Which importance score picks the best cubic operators

Example 1: phosphine, in 6-31G*

Phosphine (H₃P, SMILES P). Its nuclei are fixed at these points, in Å:
P 0 0.128 0
H2 −0.577 −0.64 −1
H3 −0.577 −0.64 1
H4 1.155 −0.64 0
We keep 8 electrons in 19 localized RHF/6-31G* orbitals, and freeze 10 core electrons. Filled in Hartree–Fock: 1 = sp(P), 2 = σ(P–H2), 3 = σ(P–H3), 4 = σ(P–H4). Empty: 5 = σ*(P–H2), 6 = σ*(P–H3), 7 = σ*(P–H4). Outer (empty, and beyond the valence shells): 8–16 = s, px, py, pz, dxy, dyz, dz², dxz, dx²−y² on P; 17 = s on H2; 18 = s on H3; 19 = s on H4.

H is the Hamiltonian in these orbitals, defined by its integrals rounded to doubles, and E₀ is its lowest singlet energy, in this finite basis and not the continuum. Energies are in millihartree, measured from the Hartree–Fock energy, rounded to −342.44528 hartree. Hartree–Fock means the solution that our iterations reach, which need not be the lowest. Bounds are proved, rounding errors included, and other numbers are only computed. The bounds are rounded outwards, and the windows between them come from the printed numbers. A solve can stop short of its optimum, usually by under 0.1 millihartree, so two solves of the same program can differ slightly.

A lower bound L comes from a semidefinite program that writes H − L as a sum of squares, plus terms that vanish at this electron number and spin. The P, Q and G conditions supply the squares O†O in which O is a sum of terms a_p a_q (P), of terms a†_p a†_q (Q), or of terms a†_p a_q and a constant (G). The T2′ condition supplies (C + u)†(C + u) + (C + v)(C + v)†, whose three-body parts cancel. Here C is a sum of cubic terms a†_p a_q a_r, and u and v are sums of single annihilators. We use the doublet part of T2′, in which C has spin ½ and is a sum of terms E_pq a_r, where E_pq = a†_p↑ a_q↑ + a†_p↓ a_q↓. The dual program minimizes the energy over one- and two-electron density matrices that give the vanishing terms a zero mean and no allowed square a negative one. No real state need have these relaxed density matrices. A square's mean is a quadratic form in its coefficients, so each condition says that this form's matrix has no negative eigenvalue. To write it, we normal-order the terms with respect to Hartree–Fock, and count distinct products of spin-orbital operators as orthonormal.

An upper bound comes from a trial state, for which we try two or more choices of orbitals and starting point, suggested by a rough solve with T2′, and keep the most promising. Apart from the bound, we compute the state's second-order perturbation correction, from a random sample of its terms if there are too many to sum.

A selected-CI trial state of about 1 million determinants in natural orbitals gives E₀ ≤ −131.5, and second-order perturbation theory would lower its energy by 0.04. P, Q and G give E₀ ≥ −163.7, so the window between the bounds is 32.2 wide.

The whole T2′ matrix has rows for 19³ = 6859 index triples pqr. It gives E₀ ≥ −132.4, a window of 0.9. We now start from no triples, and add them in batches. In each round every score below proposes the remaining triples that it ranks highest, we solve with each proposal, and we keep the one that gains most. The batches' sizes are drawn at random, first as 2% to 4% of all triples and then as 45% to 90% of those that we have, and rounded to one figure. We stop once we have 97% of the whole matrix's gain, or when the next batch, before rounding, would take us past 70% of its triples. The triples pqr and prq go together, with the larger of their scores. We work out the scores with energies in hartree, and add 10⁻⁷ d_p d_q d_r to break ties. Here d_p is how far the trial state's occupation of p lies from Hartree–Fock's, and Γ_ps,qr = Σ_στ ⟨a†_pσ a†_sτ a_rτ a_qσ⟩ is the two-electron density matrix.
- product: d_p d_q d_r.
- occupied annihilators: how many of q and r are occupied in Hartree–Fock.
- amplitudes: the sum over s of the squared first-order amplitude (pq|sr)/(|f_p − f_q| + |f_s − f_r|), with f the diagonal of the spin-averaged Fock matrix, when q and r are occupied and p and s empty or the reverse.
- relaxed Γ: the sum of Γ_ps,qr² over s in the present relaxed density matrices, for p and s different from q and r.
- trial Γ: the sum of Γ_ps,qr² over s in the trial state, for p and s different from q and r.
- discrepancy: the sum over s of the squared difference between the present relaxed Γ_ps,qr and the trial state's.
- eigenvectors: the squared coefficient of the triple in the ten lowest eigenvectors of the whole T2′ matrix at the present relaxed density matrices, each weighted by the size of its eigenvalue, and averaged over pqr and prq.

In order of the orbitals, d = 0.052, 0.037, 0.037, 0.037, 0.032, 0.032, 0.032, 0.004, 0.004, 0.008, 0.004, 0.008, 0.008, 0.007, 0.007, 0.008, 0.003, 0.003, 0.003.

Before trying a change, we find the lowest and the fifth-lowest eigenvalue of the enlarged T2′ matrix at the present relaxed density matrices, in thousandths. A negative eigenvalue is a violation, and any above −0.05 is shown as 0. For each proposal we also give its two highest triples, and its commonest patterns. A pattern such as e†ff says that p is an empty valence orbital and q and r are filled, and o is outer.

Round 1, with a batch of at most 200 triples.
score | highest triples | patterns | lowest eigenvalue | fifth
product | (1,1,1) (1,4,1) | f†fe 36%, f†ff 32%, e†ff 18% | −3.7 | −1.6
occupied annihilators | (1,1,1) (1,4,1) | o†ff 44%, f†ff 32%, e†ff 24% | −5.9 | −2.9
amplitudes | (7,4,4) (5,2,2) | o†ff 32%, f†eo 29%, e†ff 21% | −4.2 | −1.8
relaxed Γ | (4,7,7) (3,6,6) | o†ff 38%, f†eo 29%, e†ff 21% | −5.4 | −2.3
trial Γ | (4,7,7) (3,6,6) | o†ff 40%, f†eo 26%, e†ff 18% | −4.6 | −0.4
discrepancy | (3,3,1) (2,2,1) | e†ff 24%, o†ff 23%, f†eo 18% | −6.6 | −3.0
eigenvectors | (1,1,1) (2,5,2) | f†fe 42%, f†ff 23%, e†ee 11% | −4.8 | −2.9
Gains (here and below, from the unrounded bounds), largest first: occupied annihilators 5.8, relaxed Γ 3.7, discrepancy 3.6, amplitudes 2.3, trial Γ 2.0, eigenvectors 0.99, product 0.45.
The best proposal makes 199 triples and gives E₀ ≥ −157.8, a window of 26.3.

Round 2, with a batch of at most 200 triples.
score | highest triples | patterns | lowest eigenvalue | fifth
product | (1,7,1) (1,6,1) | f†fe 48%, e†fe 34%, f†ee 18% | −4.1 | −2.8
occupied annihilators | (14,3,2) (14,2,2) | o†ff 53%, f†fe 38% | −4.5 | −2.3
amplitudes | (4,7,7) (2,5,5) | f†eo 46%, f†oo 23%, o†ff 16% | −5.6 | −1.9
relaxed Γ | (3,6,6) (4,7,7) | f†eo 46%, f†oo 27%, o†ff 20% | −4.9 | −2.2
trial Γ | (4,7,7) (3,6,6) | f†eo 48%, f†oo 26%, o†ff 20% | −4.0 | −2.2
discrepancy | (14,2,2) (15,4,4) | o†ff 24%, f†oo 23%, f†fe 21% | −4.4 | −2.5
eigenvectors | (3,6,3) (4,7,4) | f†fe 30%, e†fe 24%, e†ee 14% | −5.6 | −2.8
Gains, largest first: occupied annihilators 8.5, discrepancy 6.4, relaxed Γ 5.3, trial Γ 5.2, amplitudes 4.5, eigenvectors 3.4, product 2.6.
The best proposal makes 398 triples and gives E₀ ≥ −149.3, a window of 17.8.

Round 3, with a batch of at most 300 triples.
score | highest triples | patterns | lowest eigenvalue | fifth
product | (1,7,7) (1,7,6) | f†fo 28%, e†fe 18%, f†ee 12% | −3.0 | −2.1
occupied annihilators | (2,5,4) (4,5,2) | f†fo 51%, e†fe 18%, e†fo 12% | −2.7 | −1.8
amplitudes | (4,7,7) (2,5,5) | f†eo 49%, f†oo 41%, f†ee 10% | −6.1 | −1.3
relaxed Γ | (4,7,7) (2,5,5) | f†eo 51%, f†oo 39%, f†ee 10% | −5.6 | −1.3
trial Γ | (4,7,7) (3,6,6) | f†eo 52%, f†oo 38%, f†ee 10% | −5.5 | −1.4
discrepancy | (1,5,5) (1,6,6) | f†eo 32%, f†oo 26%, f†ee 12% | −4.6 | −2.0
eigenvectors | (3,6,3) (2,5,2) | e†fo 23%, o†fo 14%, e†fe 11% | −3.4 | −2.6
Gains, largest first: eigenvectors 3.5, occupied annihilators 3.3, product 2.9, discrepancy 2.8, amplitudes 2.1, trial Γ 2.0, relaxed Γ 1.9.
The best proposal makes 697 triples and gives E₀ ≥ −145.8, a window of 14.3.

Round 4, with a batch of at most 500 triples.
score | highest triples | patterns | lowest eigenvalue | fifth
product | (1,7,6) (1,7,5) | f†fo 34%, f†eo 21%, o†fe 18% | −2.4 | −1.3
occupied annihilators | (2,5,4) (3,6,2) | f†fo 50%, o†fe 26%, e†fo 19% | −1.9 | −1.3
amplitudes | (1,10,10) (4,19,19) | f†oo 51%, f†eo 43% | −7.0 | −1.0
relaxed Γ | (1,10,10) (1,16,7) | f†eo 49%, f†oo 45% | −7.2 | −0.9
trial Γ | (1,10,10) (1,16,7) | f†eo 49%, f†oo 45% | −7.1 | −0.9
discrepancy | (4,16,16) (1,16,16) | f†eo 36%, f†oo 30%, f†fo 14% | −5.8 | −1.2
eigenvectors | (13,13,1) (4,16,4) | o†fo 38%, e†fo 15%, o†fe 15% | −2.9 | −1.8
Gains, largest first: eigenvectors 5.1, discrepancy 4.5, relaxed Γ 4.2, trial Γ 4.2, occupied annihilators 4.1, amplitudes 4.1, product 3.7.
The best proposal makes 1196 triples and gives E₀ ≥ −140.7, a window of 9.2.

Round 5, with a batch of at most 800 triples.
score | highest triples | patterns | lowest eigenvalue | fifth
product | (1,7,6) (1,7,5) | f†fo 36%, f†eo 26%, o†fe 13% | −2.6 | −0.7
occupied annihilators | (6,7,2) (5,7,3) | f†fo 42%, o†fe 22%, e†fo 18% | −1.7 | −0.7
amplitudes | (1,10,10) (1,16,16) | f†oo 62%, f†eo 35% | −5.7 | −0.5
relaxed Γ | (1,10,10) (1,16,7) | f†oo 54%, f†eo 33% | −5.7 | −0.5
trial Γ | (1,10,10) (1,16,7) | f†oo 55%, f†eo 33% | −5.7 | −0.5
discrepancy | (1,10,10) (2,14,6) | f†eo 34%, f†oo 33%, f†fo 17% | −5.3 | −0.7
eigenvectors | (19,19,14) (18,18,15) | o†fo 29%, o†eo 24%, o†oo 14% | −1.7 | −0.9
Gains, largest first: discrepancy 4.6, relaxed Γ 4.6, trial Γ 4.5, amplitudes 4.3, product 3.6, occupied annihilators 3.6, eigenvectors 3.4.
The best proposal makes 1995 triples and gives E₀ ≥ −136.1, a window of 4.6.

Round 6, with a batch of at most 2000 triples.
score | highest triples | patterns | lowest eigenvalue | fifth
product | (6,7,7) (5,7,7) | o†fo 26%, o†eo 19%, f†fo 10% | −1.2 | −0.8
occupied annihilators | (4,10,1) (3,10,1) | o†fo 46%, f†fo 10% | −1.3 | −0.8
amplitudes | (4,14,7) (1,16,14) | o†fo 23%, o†eo 16%, f†oo 16% | −1.3 | −0.8
relaxed Γ | (1,16,12) (1,14,13) | o†fo 27%, f†oo 15%, e†oo 11% | −1.4 | −0.8
trial Γ | (1,16,12) (1,14,13) | o†fo 26%, f†oo 15%, o†eo 11% | −1.4 | −0.8
discrepancy | (4,19,8) (3,18,8) | o†fo 27%, f†oo 15%, o†eo 11% | −1.4 | −0.9
eigenvectors | (6,8,3) (5,8,2) | o†fo 40%, o†eo 25%, o†oo 18% | −1.3 | −0.9
Gains, largest first: amplitudes 3.1, relaxed Γ 3.1, trial Γ 3.1, discrepancy 3.1, product 3.0, occupied annihilators 3.0, eigenvectors 2.9.
The best proposal makes 3995 triples and gives E₀ ≥ −133.1, a window of 1.6.

So 58% of the triples gain 30.6 of the possible 31.3, or 98%.

Example 2: phosphaethene with its H3–C–P–H5 dihedral at 80°, in 6-31G

The definitions and methods carry over from above, with every symbol now referring to this example.

Phosphaethene (CH₃P, SMILES C=P), turned about its C–P bond so that the dihedral H3–C–P–H5 is 80° (from 0°). Its nuclei are fixed at these points, in Å:
C −0.028 0.036 1.07
P −0.044 −0.087 −0.589
H3 −0.597 0.755 1.634
H4 0.585 −0.638 1.647
H5 0.843 0.97 −0.867
We keep 12 electrons in 22 localized RHF/6-31G orbitals, and freeze 12 core electrons. Filled in Hartree–Fock: 1 = σ(C–P), 2 = π(C–P), 3 = σ(C–H3), 4 = σ(C–H4), 5 = sp(P), 6 = σ(P–H5). Empty: 7 = σ*(C–P), 8 = π*(C–P), 9 = σ*(C–H3), 10 = σ*(C–H4), 11 = σ*(P–H5). Outer (empty, and beyond the valence shells): 12–15 = s, px, py, pz on C; 16–19 = s, px, py, pz on P; 20 = s on H3; 21 = s on H4; 22 = s on H5.

Energies are in millihartree, measured from the Hartree–Fock energy, rounded to −380.12825 hartree.

A selected-CI trial state of about 1 million determinants in natural orbitals gives E₀ ≤ −210.1, and second-order perturbation theory would lower its energy by 1.6. P, Q and G give E₀ ≥ −274.4, so the window between the bounds is 64.3 wide.

The whole T2′ matrix has rows for 22³ = 10648 index triples pqr. It gives E₀ ≥ −214.2, a window of 4.1. We now start from no triples, and add them in batches.
- median change: the median of d_p, d_q and d_r.
- random: a random number.

In order of the orbitals, d = 0.035, 0.447, 0.038, 0.043, 0.091, 0.051, 0.034, 0.495, 0.027, 0.033, 0.063, 0.003, 0.008, 0.007, 0.004, 0.007, 0.005, 0.006, 0.005, 0.003, 0.003, 0.003.

Round 1, with a batch of at most 400 triples.
score | highest triples | patterns | lowest eigenvalue | fifth
median change | (8,8,8) (2,8,8) | f†fe 17%, f†ff 14%, e†fe 11% | −9.5 | −4.8
product | (8,8,8) (2,8,8) | f†fe 24%, e†fe 18%, f†ff 13% | −10.5 | −5.8
occupied annihilators | (8,2,2) (2,2,2) | f†ff 45%, e†ff 34%, o†ff 21% | −10.3 | −0.8
amplitudes | (8,2,2) (2,8,8) | f†eo 29%, o†ff 23%, e†ff 20% | −8.6 | −4.5
discrepancy | (2,5,2) (6,6,5) | f†ff 34%, e†ff 23%, f†fe 20% | −15.5 | −9.9
eigenvectors | (2,8,8) (8,2,2) | f†fe 32%, f†ff 26%, e†fe 18% | −17.4 | −10.8
random | (4,17,11) (5,15,10) | o†eo 15%, o†fo 14% | 0 | 0
Gains (here and below, from the unrounded bounds), largest first: discrepancy 7.9, eigenvectors 7.7, amplitudes 3.7, occupied annihilators 1.5, product 1.0, median change 0.89, random 0.00.
The best proposal makes 399 triples and gives E₀ ≥ −266.5, a window of 56.4.

Round 2, with a batch of at most 200 triples.
score | highest triples | patterns | lowest eigenvalue | fifth
median change | (2,8,8) (11,8,8) | f†fe 13%, f†fo 11%, f†eo 11% | −7.5 | −2.3
product | (2,8,8) (11,8,8) | f†fe 24%, e†fe 14%, e†ee 12% | −8.4 | −2.8
occupied annihilators | (11,2,2) (6,2,2) | o†ff 38%, e†ff 36%, f†ff 26% | −5.3 | −2.4
amplitudes | (2,8,8) (22,6,6) | f†eo 37%, o†ff 33%, f†oo 14% | −11.2 | −3.8
discrepancy | (7,6,2) (7,5,1) | o†ff 28%, f†eo 21%, e†ff 20% | −8.2 | −3.4
eigenvectors | (2,8,8) (7,7,2) | e†fe 32%, f†fe 27%, e†ee 16% | −9.6 | −4.3
random | (11,21,16) (10,14,1) | o†fo 17%, o†eo 15%, f†oo 13% | −1.4 | −0.7
Gains, largest first: amplitudes 7.7, discrepancy 6.2, eigenvectors 5.2, occupied annihilators 3.4, product 3.0, median change 2.8, random 0.87.
The best proposal makes 599 triples and gives E₀ ≥ −258.8, a window of 48.7.

Round 3, with a batch of at most 400 triples.
score | highest triples | patterns | lowest eigenvalue | fifth
median change | (11,8,8) (7,8,8) | f†fo 22%, f†fe 12%, e†fo 11% | −6.3 | −3.3
product | (11,8,8) (6,2,2) | f†fe 26%, e†fe 19%, e†ee 10% | −7.6 | −4.5
occupied annihilators | (6,2,2) (4,2,2) | o†ff 62%, f†ff 20%, e†ff 19% | −6.1 | −3.2
amplitudes | (3,12,9) (4,12,10) | f†eo 36%, f†oo 24%, o†ff 22% | −7.3 | −4.3
discrepancy | (7,8,1) (7,8,5) | o†ff 19%, f†eo 16%, e†fe 15% | −10.4 | −5.3
eigenvectors | (7,7,2) (8,13,8) | e†fe 28%, f†fe 28%, e†ee 12% | −9.8 | −6.0
random | (3,14,3) (1,21,14) | o†oo 17%, o†fo 15%, o†eo 13% | −2.3 | −1.4
Gains, largest first: discrepancy 13.6, eigenvectors 10.5, amplitudes 10.0, occupied annihilators 7.5, product 6.9, median change 6.1, random 2.4.
The best proposal makes 998 triples and gives E₀ ≥ −245.2, a window of 35.1.

Round 4, with a batch of at most 900 triples.
score | highest triples | patterns | lowest eigenvalue | fifth
median change | (7,8,8) (10,8,8) | f†fo 21%, e†fo 14%, o†fe 14% | −5.5 | −3.8
product | (7,8,8) (10,8,8) | f†fe 18%, f†fo 15%, e†fo 12% | −6.2 | −4.3
occupied annihilators | (1,2,2) (10,2,2) | o†ff 28%, f†fe 18%, f†fo 15% | −6.1 | −4.0
amplitudes | (3,12,9) (4,12,10) | f†eo 43%, f†oo 31%, o†ff 18% | −5.9 | −4.0
discrepancy | (19,3,1) (17,8,6) | o†ff 19%, f†oo 16%, f†eo 12% | −7.4 | −5.1
eigenvectors | (7,7,2) (1,8,2) | f†fe 14%, e†fe 14%, e†fo 12% | −7.2 | −5.4
random | (16,7,3) (21,13,9) | o†fo 15%, o†eo 13%, o†oo 13% | −2.9 | −2.1
Gains, largest first: discrepancy 14.0, eigenvectors 12.4, occupied annihilators 11.3, amplitudes 9.4, product 9.1, median change 8.3, random 4.8.
The best proposal makes 1897 triples and gives E₀ ≥ −231.2, a window of 21.1.

Round 5, with a batch of at most 2000 triples.
score | highest triples | patterns | lowest eigenvalue | fifth
median change | (7,8,8) (8,13,8) | f†fo 35%, e†fo 14%, o†fe 10% | −3.7 | −2.8
product | (7,8,8) (1,2,2) | f†fo 18%, e†fo 14%, e†eo 11% | −4.3 | −3.4
occupied annihilators | (1,2,2) (1,6,2) | f†fo 28%, e†fo 24%, o†fe 20% | −3.7 | −2.8
amplitudes | (3,12,9) (4,12,10) | f†oo 27%, f†eo 21% | −4.1 | −3.0
discrepancy | (6,22,16) (18,3,2) | f†eo 18%, f†oo 16%, f†fo 14% | −4.9 | −3.8
eigenvectors | (1,5,5) (7,8,8) | o†fo 19%, e†fo 17%, o†eo 13% | −5.0 | −4.2
random | (5,19,3) (2,17,9) | o†fo 17%, o†oo 15%, o†eo 15% | −2.6 | −1.9
Gains, largest first: eigenvectors 12.5, discrepancy 11.8, product 8.6, occupied annihilators 7.9, amplitudes 7.5, median change 7.1, random 5.4.
The best proposal makes 3897 triples and gives E₀ ≥ −218.6, a window of 8.5.

Round 6, with a batch of at most 3000 triples.
score | highest triples | patterns | lowest eigenvalue | fifth
median change | (8,16,8) (8,18,8) | f†fo 20%, f†eo 14%, o†fe 12% | −1.1 | −0.8
product | (8,16,8) (8,18,8) | f†fo 20%, f†eo 14%, o†fe 12% | −1.2 | −0.9
occupied annihilators | (21,2,2) (22,2,2) | o†fo 36%, f†fo 20%, o†fe 12% | −1.1 | −0.8
amplitudes | (3,12,9) (4,12,10) | f†fo 19%, f†oo 18%, f†eo 14% | −1.5 | −1.0
discrepancy | (12,6,5) (20,6,5) | f†oo 18%, f†fo 18%, f†eo 14% | −1.6 | −1.1
eigenvectors | (15,20,2) (20,15,8) | o†fo 32%, o†eo 21%, o†oo 18% | −1.0 | −0.8
random | (8,21,9) (16,20,17) | o†oo 21%, o†fo 16%, o†eo 14% | −0.9 | −0.6
Gains, largest first: discrepancy 3.9, amplitudes 3.7, median change 3.4, product 3.4, occupied annihilators 3.1, random 2.3, eigenvectors 2.2.
The best proposal makes 6897 triples and gives E₀ ≥ −214.8, a window of 4.7.

So 65% of the triples gain 59.6 of the possible 60.2, or 99%.